Onsager's lower bound for Bh¹⁶⁺

The bohrium ion Bh¹⁶⁺ has 91 electrons and a fixed nucleus, with H = Σᵢ(−½∇ᵢ² − 107/rᵢ) + W (continuum, nonrelativistic, atomic units), where W sums 1/rᵢⱼ over 4095 pairs. Bound its lowest energy E by replacing W with a one-electron potential.

Bounds are rounded outwards (lower ones down, upper ones up). Gaps and percentages come from the printed numbers.

The Hartree–Fock determinant [Xe] 4f¹⁴ 5d¹⁰ 5f¹³ ²F° gives E ≤ −36656. Its repulsion, 12668, is a spherical Hartree energy of 13211 less X = 543 for exchange and self-interaction. Dropping W leaves hydrogenic shells with 2, 8, 18, 32 and 31 electrons, so E ≥ −107²(2/2 + 8/8 + 18/18 + 32/32 + 31/50) ≥ −52895.

Smear each electron into a unit cloud ∝ exp(−|x − xᵢ|²/s²). By Newton's theorem two clouds repel by at most 1/rᵢⱼ, and the 91 clouds minus any screening charge σ have positive Coulomb energy, a square that we drop. If σ is a sum of Gaussians with charges q and radii a,

W ≥ Σᵢu(rᵢ) − D,  u(r) = Σq erf(r/√(a² + s²))/r − 1/(√(2π)s),  D = ΣΣqq′/√(π(a² + a′²)).

The electrons are now independent, so E is at least the sum of the 91 lowest levels of −½∇² − 107/r + u, less D. One Gaussian, with q = 71.7, a = 0.18 and s = 0.048, makes u = 71.7 erf(r/√0.034704)/r − 1/(0.048√(2π)) and D = 71.7²/(0.18√(2π)) ≤ 11394.00. Sturm counts bound the levels from below, per electron: 1s² −5299.62, 2s² −1019.84, 2p⁶ −1015.74, 3s² −275.74, 3p⁶ −268.46, 3d¹⁰ −252.90, 4s² −95.51, 4p⁶ −89.76, 4d¹⁰ −77.34, 4f¹⁴ −56.03, 5s² −53.42, 5p⁶ −50.95, 5d¹⁰ −45.96, 5f¹³ −38.32, so E ≥ −27082.30 − 11394.00 ≥ −38477.

Mean radii run from 0.014 to 0.73, so let each electron take, at each r, the allowed s that makes u largest. Each row refits the parameters (the first four rows start from the later ones), and its gap is measured from −36656.

Gaussians in σ | total charge | allowed widths | E ≥ | gap | gap/X | seconds
1 | 71.7 | 0.048 | −38477 | 1821 | 3.35 | 1
5 | 90.94 | 0.038 | −37766 | 1110 | 2.04 | 1
4 | 91.1 | 0.022, 0.077 | −37383 | 727 | 1.34 | 1
5 | 90.7 | 0.017, 0.043, 0.12 | −37283 | 627 | 1.15 | 1
1 | 70.4 | all | −38158 | 1502 | 2.77 | 0.6
2 | 84.5 | all | −37313 | 657 | 1.21 | 0.9
3 | 89.9 | all | −37200 | 544 | 1.00 | 2
4 | 90.7 | all | −37185 | 529 | 0.974 | 3
5 | 90.9 | all | −37183 | 527 | 0.971 | 3

Of the first row's gap, more Gaussians alone remove 39%, free widths alone 18%, and both 71%.

With the single width 0.038, (q, a) = (0.74, 0.036), (4.3, 0.046), (13.7, 0.082), (33.8, 0.2), (38.4, 0.56) gives D ≤ 12560.83 and, per electron, the lower bounds 1s² −5206.73, 2s² −959.80, 2p⁶ −947.12, 3s² −264.53, 3p⁶ −253.76, 3d¹⁰ −229.44, 4s² −85.68, 4p⁶ −79.91, 4d¹⁰ −67.88, 4f¹⁴ −49.98, 5s² −34.82, 5p⁶ −32.29, 5d¹⁰ −27.42, 6s² −21.20, 5f¹¹ −21.19, so E ≥ −25204.21 − 12560.83 ≥ −37766.

The last row's (q, a) = (1.5, 0.013), (5.1, 0.035), (13.2, 0.085), (32, 0.2), (39.1, 0.54) gives D ≤ 13098.66 (the unrounded sum of self-energies near 69.0, 296, 818, 2043, 1129 and cross terms near 231, 260, 270, 123, 826, 907, 416, 2193, 1065, 2452). At a few radii, with one term for each Gaussian and the smeared electron's self-energy last, adding the terms as rounded:

r | best s | u(r) | screened charge 107 − ru
0.01 | 0.010 | 92 + 154 + 173 + 180 + 82 − 40 = 641 | 100.6
0.03 | 0.016 | 48 + 124 + 166 + 179 + 82 − 25 = 574 | 89.8
0.1 | 0.034 | 15.0 + 50.8 + 115.8 + 164.6 + 80.6 − 11.7 = 415.1 | 65.5
0.3 | 0.082 | 5.0 + 17.0 + 44.0 + 101.4 + 73.3 − 4.9 = 235.8 | 36.3
1 | 0.30 | 1.50 + 5.10 + 13.20 + 32.00 + 38.24 − 1.33 = 88.71 | 18.3

Its lowest levels, beside those of the bare nucleus:

subshell | electrons | −107²/2n² | level ≥ | running sum
1s | 2 | −5725 | −5098.14 | −10196.28
2s | 2 | −1431 | −927.40 | −12051.08
2p | 6 | −1431 | −904.25 | −17476.58
3s | 2 | −636 | −256.12 | −17988.82
3p | 6 | −636 | −243.96 | −19452.58
3d | 10 | −636 | −220.71 | −21659.68
4s | 2 | −358 | −79.25 | −21818.18
4p | 6 | −358 | −73.22 | −22257.50
4d | 10 | −358 | −61.72 | −22874.70
4f | 14 | −358 | −45.43 | −23510.72
5s | 2 | −229 | −27.18 | −23565.08
5p | 6 | −229 | −24.54 | −23712.32
5d | 10 | −229 | −19.69 | −23909.22
5f | 13 | −229 | −13.45 | −24084.07

So E ≥ −24084.07 − 13098.66 ≥ −37183, and the gap of 527 is 1.4% of the upper bound's size and 4.2% of the repulsion. Deleting each Gaussian in turn, without refitting, costs 67, 378, 1184, 2805 and 1285.

Evaluating each step in the determinant splits the gap (uncertified):

source | first row | last row
smearing | 726 | 229
square: clouds about their spherical mean | 417 | 293
square: that mean minus σ | 591 | 2
the rest: orbital relaxation, mesh and rounding | 87 | 3

The hole energy, u minus the potential of σ, stands in for exchange. Per electron:

orbital | ⟨r⟩ | s there | exchange | hole energy | ratio
1s | 0.014 | 0.011 | −37.8 | −57.8 | 1.5
2s | 0.059 | 0.024 | −16.0 | −27.8 | 1.7
2p | 0.049 | 0.021 | −16.0 | −30.8 | 1.9
3s | 0.14 | 0.043 | −8.48 | −15.3 | 1.8
3p | 0.14 | 0.043 | −8.36 | −16.2 | 1.9
3d | 0.12 | 0.038 | −8.25 | −17.1 | 2.1
4s | 0.30 | 0.082 | −4.65 | −8.51 | 1.8
4p | 0.30 | 0.082 | −4.50 | −8.68 | 1.9
4d | 0.29 | 0.079 | −4.25 | −8.81 | 2.1
4f | 0.27 | 0.074 | −3.90 | −8.92 | 2.3
5s | 0.59 | 0.16 | −2.36 | −4.43 | 1.9
5p | 0.61 | 0.17 | −2.23 | −4.35 | 2.0
5d | 0.64 | 0.18 | −1.94 | −4.11 | 2.1
5f | 0.73 | 0.20 | −1.46 | −3.55 | 2.4

Summed over the determinant's electrons, hole energies overshoot exchange by 40, 112, 149, 149 and 66 in shells n = 1, 2, 3, 4 and 5. The gap is 42 times the 5f orbital's binding energy, 12.6, far too coarse for ionization energies.